Anticommutation bounds for the Kitaev–Ising model on a ring of 5 linked triangles

With Pauli matrices X, Y, Z on 15 sites, H is the sum of
ZᵢZⱼ + 2XᵢXⱼ on i–j = 1–15, 2–3, 4–5, 6–7, 8–9, 10–12, 13–14
ZᵢZⱼ + 2YᵢYⱼ on i–j = 1–3, 4–6, 7–9, 10–11, 12–13, 14–15
3ZᵢZⱼ on i–j = 1–2, 3–4, 5–6, 7–8, 9–10, 11–12, 13–15
Bound its lowest eigenvalue E₀.

Bounds, including those on the stars' eigenvalues, are rounded outwards (lower ones down, upper ones up). Percentages come from the printed bounds.

The 33 terms alone give E₀ ≥ −13×1 − 13×2 − 7×3 = −60. If strings P anticommute in pairs, (Σ cP)² = Σ c². Split H into such groups, and add up their minima:
  Z₁Z₁₅ + 2Y₁₄Y₁₅ ≥ −√5
  2X₁X₁₅ + 3Z₁Z₂ ≥ −√13
  2X₂X₃ + 2Y₁Y₃ + 3Z₃Z₄ ≥ −√17
  2X₄X₅ + 2Y₄Y₆ + 3Z₅Z₆ ≥ −√17
  2X₆X₇ + 3Z₇Z₈ ≥ −√13
  2X₈X₉ + 2Y₇Y₉ + 3Z₉Z₁₀ ≥ −√17
  2X₁₀X₁₂ + 2Y₁₀Y₁₁ + 3Z₁₁Z₁₂ ≥ −√17
  2X₁₃X₁₄ + 2Y₁₂Y₁₃ + 3Z₁₃Z₁₅ ≥ −√17
  the 12 terms left, one by one, ≥ −12
So E₀ ≥ −√5 − 2×√13 − 12×1 − 5×√17 ≥ −42.063.

Halving some terms between two groups does better:
  2X₁X₁₅ + 2Y₁₄Y₁₅ + 3Z₁₃Z₁₅ ≥ −√17
  2X₂X₃ + 2Y₁Y₃ + 3Z₁Z₂ ≥ −√17
  X₄X₅ + Z₄Z₆ ≥ −√2
  X₄X₅ + Y₄Y₆ + 3Z₃Z₄ ≥ −√11
  X₆X₇ + Y₄Y₆ + 3Z₅Z₆ ≥ −√11
  X₆X₇ + Z₇Z₉ ≥ −√2
  X₈X₉ + Y₇Y₉ + 3Z₇Z₈ ≥ −√11
  X₈X₉ + Y₇Y₉ + 3Z₉Z₁₀ ≥ −√11
  Z₁₀Z₁₂ + Y₁₂Y₁₃ ≥ −√2
  2X₁₀X₁₂ + 2Y₁₀Y₁₁ + 3Z₁₁Z₁₂ ≥ −√17
  Z₁₃Z₁₄ + Y₁₂Y₁₃ ≥ −√2
  X₁₃X₁₄ + Z₁₂Z₁₃ ≥ −√2
  X₁₃X₁₄ + Z₁₄Z₁₅ ≥ −√2
  the 7 terms left, one by one, ≥ −7
So E₀ ≥ −7×1 − 3×√17 − 6×√2 − 4×√11 ≥ −41.122.

Or split H into stars, each with half of each of one site's bonds. Their lowest eigenvalues are at least −2.95 for {1,3,4,6,7,9,10,12,13,15}, −2.303 for {2,5,8,11} and −2.001 for {14}, so E₀ ≥ −40.713.

From above, take a stabilizer state with Z₁Z₁₅ = Z₂Z₃ = Z₆Z₇ = Z₈Z₉ = Z₁₀Z₁₂ = Z₁₃Z₁₄ = Z₄Z₆ = Z₁₂Z₁₃ = Z₁Z₂ = Z₃Z₄ = Z₅Z₆ = Z₇Z₈ = Z₉Z₁₀ = Z₁₁Z₁₂ = −1. Then Z₁₃Z₁₅ = Z₁Z₁₅·Z₂Z₃·Z₆Z₇·Z₈Z₉·Z₁₀Z₁₂·Z₄Z₆·Z₁₂Z₁₃·Z₁Z₂·Z₃Z₄·Z₇Z₈·Z₉Z₁₀ = −1, Z₄Z₅ = Z₄Z₆·Z₅Z₆ = +1 (frustrated), Z₁Z₃ = Z₂Z₃·Z₁Z₂ = +1 (frustrated), Z₇Z₉ = Z₈Z₉·Z₇Z₈ = +1 (frustrated), Z₁₀Z₁₁ = Z₁₀Z₁₂·Z₁₁Z₁₂ = +1 (frustrated) and Z₁₄Z₁₅ = Z₁Z₁₅·Z₂Z₃·Z₆Z₇·Z₈Z₉·Z₁₀Z₁₂·Z₁₃Z₁₄·Z₄Z₆·Z₁₂Z₁₃·Z₁Z₂·Z₃Z₄·Z₇Z₈·Z₉Z₁₀ = +1 (frustrated). The other 13 terms average 0, as each anticommutes with one of these (X₁X₁₅ with Z₁Z₂, X₂X₃ with Z₁Z₂, X₄X₅ with Z₄Z₆, X₆X₇ with Z₄Z₆, X₈X₉ with Z₇Z₈, X₁₀X₁₂ with Z₁₂Z₁₃, X₁₃X₁₄ with Z₁₂Z₁₃, Y₁Y₃ with Z₁Z₁₅, …). So E₀ ≤ −7×3 − 8×1 + 5×1 = −24.

A Lanczos vector on 32,768 states certifies E₀ ≤ −29.21851. Relative to that upper bound, the groups are 41% off, the stars 39% and the stabilizer state 18%. A moment bound minimizes ⟨H⟩ requiring only ⟨O†O⟩ ≥ 0, for O in the span of 1 and:
  the 45 single Paulis (207 moments after symmetry): E₀ ≥ −50.834, 74% off
  the 33 terms, knowing only which anticommute (Lovász): E₀ ≥ −39.867, 36% off
  the terms, with their true products (489 moments, 0.1 s): E₀ ≥ −32.270, 10% off
  + all strings on a site or bond (2446 moments, 4 s): E₀ ≥ −30.652, 4.9% off
  + products of touching terms (4492 moments, 27 s): E₀ ≥ −29.580, 1.2% off

Uncertified means of each type of term:
term | Lovász | last relaxation | a ground state
ZZ on 1–15, 2–3, 4–5, … | −0.925 | −0.560 | −0.577
XX | −0.443 | −0.496 | −0.474
ZZ on 1–3, 4–6, 7–9, … | −0.896 | −0.006 | 0.022
YY | −0.380 | −0.396 | −0.371
ZZ on 1–2, 3–4, 5–6, … | −0.822 | −0.663 | −0.678